Ground-state bootstrap of a loop of five Josephson junctions

Superconducting islands 1, 2, 3 and 4 and the ground, 0, are joined by the junctions 1–0, 1–4 (area 0.5), 2–3 (area 0.5, flux phase π), 2–4 and 3–0. A junction of the default area, 1, has capacitance C and Josephson energy 1, in units of e²/2C. A further capacitance C joins 2–4. H = 4nᵀc⁻¹n + V, where c is the capacitance matrix in units of C, nⱼ = −i ∂/∂φⱼ counts Cooper pairs, with no cut-off, and
  V = −cos φ₁ − cos φ₃ − 0.5 cos(φ₁ − φ₄) − cos(φ₂ − φ₄) + 0.5 cos(φ₂ − φ₃).
Bound the ground energy E₀ on both sides.

Bounds, including derived ones, are rounded outwards (lower ones down, upper ones up). Gaps and growth factors come from the printed numbers.

Here c = [1.5, 0, 0, −0.5; 0, 2.5, −0.5, −2; 0, −0.5, 1.5, 0; −0.5, −2, 0, 2.5], so the charging energy is (44n₁² + 48n₁n₂ + 16n₁n₃ + 56n₁n₄ + 84n₂² + 56n₂n₃ + 144n₂n₄ + 44n₃² + 48n₃n₄ + 84n₄²)/13. The ground state is invariant under (φ₁, φ₂, φ₃, φ₄) → (−φ₁, −φ₂, −φ₃, −φ₄) and (φ₁, φ₂, φ₃, φ₄) → (φ₃, φ₄ + π, φ₁, φ₂ + π). For an angle θ, write i[H, θ] = 2κm with [θ, m] = i, and V′ = i[m, V]. The stationarity of m sin tθ is the recursion 2κt⟨m cos tθ m⟩ = ⟨V′ sin tθ⟩ − ½κt³⟨cos tθ⟩. For instance, at t = 1:
  θ = φ₁: κ = 44/13, m = (11n₁ + 6n₂ + 2n₃ + 7n₄)/11, V′ = (11 sin φ₁ + 2 sin φ₃ + 2 sin(φ₁ − φ₄) − sin(φ₂ − φ₄) − 2 sin(φ₂ − φ₃))/11
    ⟨m cos θ m⟩ = (143 − 484⟨cos φ₁⟩ + 26⟨cos φ₄⟩ − 143⟨cos 2φ₁⟩ − 26⟨cos(φ₁ + φ₃)⟩ + 26⟨cos(φ₁ − φ₃)⟩ − 26⟨cos(2φ₁ − φ₄)⟩ + 13⟨cos(φ₁ + φ₂ − φ₄)⟩ + 26⟨cos(φ₁ + φ₂ − φ₃)⟩ − 26⟨cos(φ₁ − φ₂ + φ₃)⟩ − 13⟨cos(φ₁ − φ₂ + φ₄)⟩)/1936
  θ = φ₁ − φ₄: κ = 72/13, m = (2n₁ − 6n₂ − 2n₃ − 7n₄)/9, V′ = (4 sin φ₁ − 4 sin φ₃ + 9 sin(φ₁ − φ₄) + 2 sin(φ₂ − φ₄) + 4 sin(φ₂ − φ₃))/18
    ⟨m cos θ m⟩ = (117 + 52⟨cos φ₄⟩ − 1296⟨cos(φ₁ − φ₄)⟩ + 26⟨cos(φ₁ − φ₂)⟩ − 52⟨cos(2φ₁ − φ₄)⟩ + 52⟨cos(φ₁ + φ₃ − φ₄)⟩ − 52⟨cos(φ₁ − φ₃ − φ₄)⟩ − 117⟨cos(2φ₁ − 2φ₄)⟩ − 26⟨cos(φ₁ + φ₂ − 2φ₄)⟩ − 52⟨cos(φ₁ + φ₂ − φ₃ − φ₄)⟩ + 52⟨cos(φ₁ − φ₂ + φ₃ − φ₄)⟩)/5184

For a real periodic F, H is the local energy ε = (H exp F)/exp F plus a positive form in the operators ∂ⱼ − ∂ⱼF. Take
  F = 0.24 cos φ₁ + 0.24 cos φ₃ + 0.08 cos(φ₁ − φ₄) + 0.37 cos(φ₂ − φ₄) − 0.08 cos(φ₂ − φ₃)
  ∂₁F = −0.24 sin φ₁ − 0.08 sin(φ₁ − φ₄)
  ∂₂F = −0.37 sin(φ₂ − φ₄) + 0.08 sin(φ₂ − φ₃)
  ∂₃F = −0.24 sin φ₃ − 0.08 sin(φ₂ − φ₃)
  ∂₄F = 0.08 sin(φ₁ − φ₄) + 0.37 sin(φ₂ − φ₄)
  ε = (−11595 − 6100 cos φ₁ + 768 cos φ₂ − 6100 cos φ₃ − 768 cos φ₄ + 3168 cos 2φ₁ + 1152 cos(φ₁ + φ₃) − 1850 cos(φ₁ − φ₄) − 1152 cos(φ₁ − φ₃) − 592 cos(φ₁ − φ₂) − 10300 cos(φ₂ − φ₄) + 1850 cos(φ₂ − φ₃) + 3168 cos 2φ₃ + 592 cos(φ₃ − φ₄) + 768 cos(2φ₁ − φ₄) − 888 cos(φ₁ + φ₂ − φ₄) − 768 cos(φ₁ + φ₂ − φ₃) − 768 cos(φ₁ + φ₃ − φ₄) + 768 cos(φ₁ − φ₃ − φ₄) + 768 cos(φ₁ − φ₂ + φ₃) + 888 cos(φ₁ − φ₂ + φ₄) + 888 cos(φ₂ + φ₃ − φ₄) − 888 cos(φ₂ − φ₃ − φ₄) − 768 cos(φ₂ − 2φ₃) + 576 cos(2φ₁ − 2φ₄) + 592 cos(φ₁ + φ₂ − 2φ₄) + 512 cos(φ₁ + φ₂ − φ₃ − φ₄) − 512 cos(φ₁ − φ₂ + φ₃ − φ₄) + 4107 cos(2φ₂ − 2φ₄) − 592 cos(2φ₂ − φ₃ − φ₄) + 576 cos(2φ₂ − 2φ₃))/32500
A sum of squares proves ε ≥ −0.94, so E₀ ≥ −0.94.

At level L, an operator O combines products of up to L of V's exponentials, and of up to L − 1 with one nⱼ. Every state has ⟨O†O⟩ ≥ 0, and the ground state is stationary and has ⟨O†[H, O]⟩ ≥ 0 too. The least and greatest ⟨H⟩ that they allow bound E₀, by exactly checked semidefinite duals. The gap is from the lower bound to the best trial energy, relative to the energy gained from V, −E₀ ≈ 0.572.

L | operators | lower, from ⟨O†O⟩ alone | lower | upper | gap | seconds
1 | 15 | −1.007 | −0.691 | none | 0.21 | 0.2
2 | 105 | −0.584 | −0.57227 | 2.356 | 0.0013 | 24

Trial states give E₀ ≤ −0.287 (a product state) and E₀ ≤ −0.57154 (all |nⱼ| ≤ 6). The bootstrap's upper bound can't pass about 0.80, the ground energy with n shifted by (0, 0, 0, 0.5), whose commutators are the same. With constraints left out at level 2:

restriction | lower | distance from the best trial energy grows by
⟨O†[H, O]⟩ ≥ 0 only at level 1, stationarity kept | −0.583 | ×16
no product of two exponentials | −0.603 | ×43
no new operator uses φ₁ − φ₄ or φ₂ − φ₃ | −0.589 | ×24

The constraints bound other means too. The last two columns are uncertified.

mean of | certified at level 2, with ⟨H⟩ ≤ the trial energy | an optimum of ⟨O†O⟩ ≥ 0 at level 1 | product state
cos φ₁ | [0.2704, 0.2801] | 0.42 | 0.28
cos(φ₁ − φ₄) | [0.0829, 0.0884] | 0.28 | 0.0052
cos(φ₂ − φ₄) | [0.433, 0.457] | 0.55 | −0.00035
n₁² | [0.0418, 0.0448] | 0.063 | 0.040

O = −sin(φ₂ − φ₄) has zero mean, ⟨O[H, O]⟩ ≤ 1.001 and ⟨O²⟩ ≥ 0.458, so E₁ − E₀ ≤ 2.186 (diagonalization gives 2.028). With a flux phase of 0 on junction 2–3 instead, level 2 and a trial state put E₀ in [−0.57894, −0.57807], lower by at least 0.0058. Second-order perturbation theory gives −0.6114, which is provably too low.